Temple's bound for an excited level of H₆⁵⁺ as a piece of the face-centred cubic lattice

Nuclei 1–6, each of charge 1, are fixed at (0,2,0), (1,0,1), (1,1,0), (1,3,0), (2,2,0) and (3,2,1), in units of 3/√2. An electron in ℝ³, at distances r₁, …, r₆ from them, has H = −½Δ − 1/r₁ − … − 1/r₆ in atomic units. We enclose the lowest level E that transforms like x+y under Cs, about the centroid, from a trial function's mean ⟨H⟩ and variance σ².

Bounds are rounded outwards (lower ones down, upper ones up), and gaps come from the printed numbers. Each basis's ⟨H⟩ and Eckart's numerator are rounded up, and ρ and Eckart's denominator down.

The point group Cs makes the sites within {1,4}, {2,6} and {3,5} equivalent. The distances, which the sums use unrounded, are
site | to 1 | to 2 | to 3 | to 4 | to 5 | to 6 | others' charge/distance, summed
1 | 0 | 5.20 | 3 | 3 | 4.24 | 6.71 | 1.24
2 | 5.20 | 0 | 3 | 6.71 | 5.20 | 6 | 1.03
3 | 3 | 3 | 0 | 4.24 | 3 | 5.20 | 1.43

All trial functions below have E's symmetry. If ρ is at most the next level of that symmetry, then ⟨(H−E)(H−ρ)⟩ ≥ 0, so E ≥ ⟨H⟩ − σ²/(ρ − ⟨H⟩) once ⟨H⟩ < ρ. Birman–Schwinger with N Sturmian shells on each of the 6 sites and a bounded tail certifies these floors under the first three such levels:
N | lowest | second | third | time
2 | −3.57 | −3.56 | −3.55 | 10 ms
4 | −2.14 | −2.06 | −2.02 | 20 ms
6 | −1.90 | −1.71 | −1.61 | 60 ms
8 | −1.86 | −1.63 | −1.51 | 0.4 s
10 | −1.847 | −1.600 | −1.478 | 1.8 s
So take ρ = −1.6.

As a first trial function u, add up
3e^(−0.6rᵢ²) + 2e^(−4rᵢ²) for i = 1, and its negative for i = 4;
2e^(−0.6rᵢ²) + e^(−4rᵢ²) for i = 2, and its negative for i = 6;
3e^(−0.12rᵢ²) + 10e^(−0.6rᵢ²) + 6e^(−4rᵢ²) for i = 3, and its negative for i = 5.
With T = −½Δ and V = T − H, normalized u has ⟨T⟩ = 0.713, ⟨V⟩ = 2.517, ‖Tu‖² = 1.442, 2⟨Tu,Vu⟩ = 5.415 and ⟨V²⟩ = 7.549. So ⟨H⟩ is in [−1.804, −1.803] and σ² = ‖Hu‖² − ⟨H⟩² ≈ 1.442 − 5.415 + 7.549 − 3.254, from unrounded integrals, is at most 0.323, which gives E ≥ −1.804 − 0.323/0.203 ≥ −3.40.

Now give each site Gaussians with exponents 0.012×2.5ʲ, j = 0–32 for s, 0–16 for p, 0–7 for d and 2–5 for f, and keep their combinations of that symmetry; the interval integrals take 13 s. Temple uses the Ritz vector, and Lehmann's bound is Temple's maximized over the basis, which grows in j or in angular momentum, whichever gives the smaller σ². The split is the percentage of σ² within 0.1 of a site, from 0.1 to 1, and beyond 1 (uncertified).
basis | size | ⟨H⟩ | σ² ≤ | split | Temple | Lehmann | its gap/(−E)
s, j≤4 | 15 | −1.774 | 0.379 | 36/53/11 | −3.96 | −3.69 | 104%
s, j≤7 | 24 | −1.819 | 0.237 | 81/14/5 | −2.91 | −2.72 | 49%
s, j≤11 | 36 | −1.820 | 0.0591 | 72/7/21 | −2.09 | −2.08 | 14%
s, j≤16 | 51 | −1.8203 | 0.0206 | 22/18/60 | −1.914 | −1.908 | 4.8%
sp, j≤16 | 204 | −1.8343 | 0.00602 | 72/8/20 | −1.860 | −1.859 | 1.3%
sp, j≤21 | 219 | −1.83436 | 0.00233 | 26/22/52 | −1.8444 | −1.8422 | 0.43%
spd, j≤21 | 339 | −1.83480 | 0.000626 | 73/7/20 | −1.8375 | −1.8372 | 0.13%
spd, j≤26 | 354 | −1.834804 | 0.000228 | 27/18/55 | −1.83578 | −1.83556 | 0.041%
spdf, j≤26 | 438 | −1.834829 | 6.02×10⁻⁵ | 74/6/20 | −1.83509 | −1.83507 | 0.013%
spdf, j≤32 | 456 | −1.8348296 | 1.92×10⁻⁵ | 19/19/62 | −1.834912 | −1.834896 | 0.0036%
In the last row Temple's bound is 1.92×10⁻⁵/0.235 ≈ 8.2×10⁻⁵ under ⟨H⟩, and beats the Sturmian floor −1.847.

Raising the top exponent from 7.3 to 286 divides σ² by 4.0 and lifts Temple's bound by 0.82, while the unrounded ⟨H⟩ moves by 0.001. A missing cusp costs variance in proportion to (charge × ψ)² at the site. The best ψ has |ψ| = 0.15 at {1,4}, |ψ| = 0.10 at {2,6} and |ψ| = 0.41 at {3,5}, which, counting every site, predicts shares of 11%, 5% and 84%; within 0.1 of the sites, the row s, j≤7 has 11%, 5% and 84%.

Leaving out some of the 456 functions moves the two unrounded bounds as follows:
left out | ⟨H⟩ rises by | Lehmann falls by
j>11 | 5.4×10⁻⁶ | 0.16
exponents up to 0.03 | 1.2×10⁻⁷ | 1.5×10⁻⁶
p | 0.00083 | 0.012
d | 0.00029 | 0.0034
f | 2.5×10⁻⁵ | 0.00048
those on {1,4} | 0.0079 | 0.0060
those on {2,6} | 0.0039 | 0.0054
those on {3,5} | 0.076 | 0.31

The second level's floor from N = 4, −2.06, is under E itself and can't serve as ρ. With ρ = −1.71 from N = 6, Temple's last gap would be 0.00015 in place of 8.2×10⁻⁵. Lehmann's method with two levels under ρ = −1.48 gives E ≥ −1.834874. Its floor for the second level of this symmetry, with the second Ritz value, puts that level in [−1.57857, −1.57844], which is [0.25625, 0.25644] above E. By Eckart's inequality, at most (⟨H⟩ − E)/(ρ − E) ≤ 4.5×10⁻⁵/0.234 ≤ 0.00020 of the last Ritz vector's squared norm lies outside the true state. Altogether −1.834874 ≤ E ≤ −1.8348296.